Inversion of the phosphine cation with a breathing coordinate

In the phosphine cation (SMILES [PH3+]), let x be the part of the nuclei's displacement that changes sign when the pyramid at P inverts, and y the accompanying part that does not, in mass-weighted units of 0.543 and 0.0608 √u Å. In cm⁻¹, on the whole plane,

H = −57.2 ∂²/∂x² − 4550 ∂²/∂y² + V(x) + 328(y − x²)², V = −1710x² + 676x⁴.

The surface was fitted to CCSD(T)/def2-TZVPP energies near the valley, for |x| ≤ 1.25 (rms error 20 cm⁻¹); the rounded numbers define H. With other modes frozen and an approximate barrier, its splittings can be far from the molecule's. Bound the lowest levels that are even and odd in x, E₀ and E₁, and δ = E₁ − E₀. All claims are about this model, not about experiment.

Bounds, including intermediate ones, derived ones and any figure marked "at least", are rounded outwards (lower ones down, upper ones up). Percentages and values of δ come from the printed numbers.

The valley y = x² has minima of −1081.4 at x = ±1.125. At each x, the motion in y is an oscillator with ground energy √(4550·328) ≥ 1221.638. Replacing it by that number lowers H (Brattsev and Epstein's form of the Born–Oppenheimer bound). The remaining −57.2 d²/dx² + V has certified levels above −669.198 and −661.599, so E₀ and E₁ are at least 552.440 and 560.039.

The same oscillator state, f(x)exp(−a(y − x²)²/2) with a = √(328/4550), gives Born and Huang's upper bounds. Its dependence on x adds 2·57.2·ax² ≤ 30.8x² to V, and the levels are at most 585.823 and 594.612. Holding the Gaussian at y = 1.1 instead turns V into 396.88 − 2431.6x² + 1004x⁴, and gives 644.867 and 648.829.

For a convergent lower bound, set aside 0.5 of the spring as a fixed oscillator:

328(y − x²)² = 164(y − 1.1)² + 164S² − (164/0.5)(x² − 1.1)², S = y − 1.1 − (x² − 1.1)/0.5.

V plus the negative term is about −10923.88 + 2839.6x² + 348(x² − 5.5)². So H is two oscillators, with quanta 806.04 and 1727.7, plus squares. Bazley and Fox's S² ≥ SPS, with P the projector on products of N states in x, of one parity, and L in y, and the like for the other square, leaves a finite matrix. The upper ends are Ritz values in (N + 1) × (L + 1) states. Past 8 × 6, each row is the tightest on E₀ of three sizes tried.

N × L | E₀ | E₁ | δ | time
3 × 2 | [−4757, 671] | [−3920, 634] | [−4591, 5391] | 20 ms
4 × 3 | [−3072, 594] | [−2215, 592] | [−2809, 3664] | 20 ms
6 × 4 | [411, 578] | [580.1, 585.5] | [2, 175] | 30 ms
8 × 6 | [576.77, 576.89] | [584.960, 585.048] | [8.07, 8.28] | 40 ms
11 × 8 | [576.8719, 576.8744] | [585.0342, 585.0366] | [8.1598, 8.1647] | 60 ms

This passes the adiabatic lower bound at 8 × 6. Relative to the zero-point energy 1660, that bound is off by 1.5%, Born and Huang's by 0.54% and the fixed Gaussian's by 4.1%. For this model of the phosphine cation, the best bounds above give 8.1598 ≤ δ ≤ 8.1647. Differences of one-sided bounds are not bounds: the valley alone gives δ ≈ 7.599 (too low), Born and Huang's state gives δ ≈ 8.789 (too high) and the fixed Gaussian gives δ ≈ 3.962 (too low). E₀ lies below the saddle's energy plus the zero-point energy in y, by at least 640.

Gaps and ratios use the printed bounds unless stated. Intermediate decimals and uncertified values are each rounded from full precision.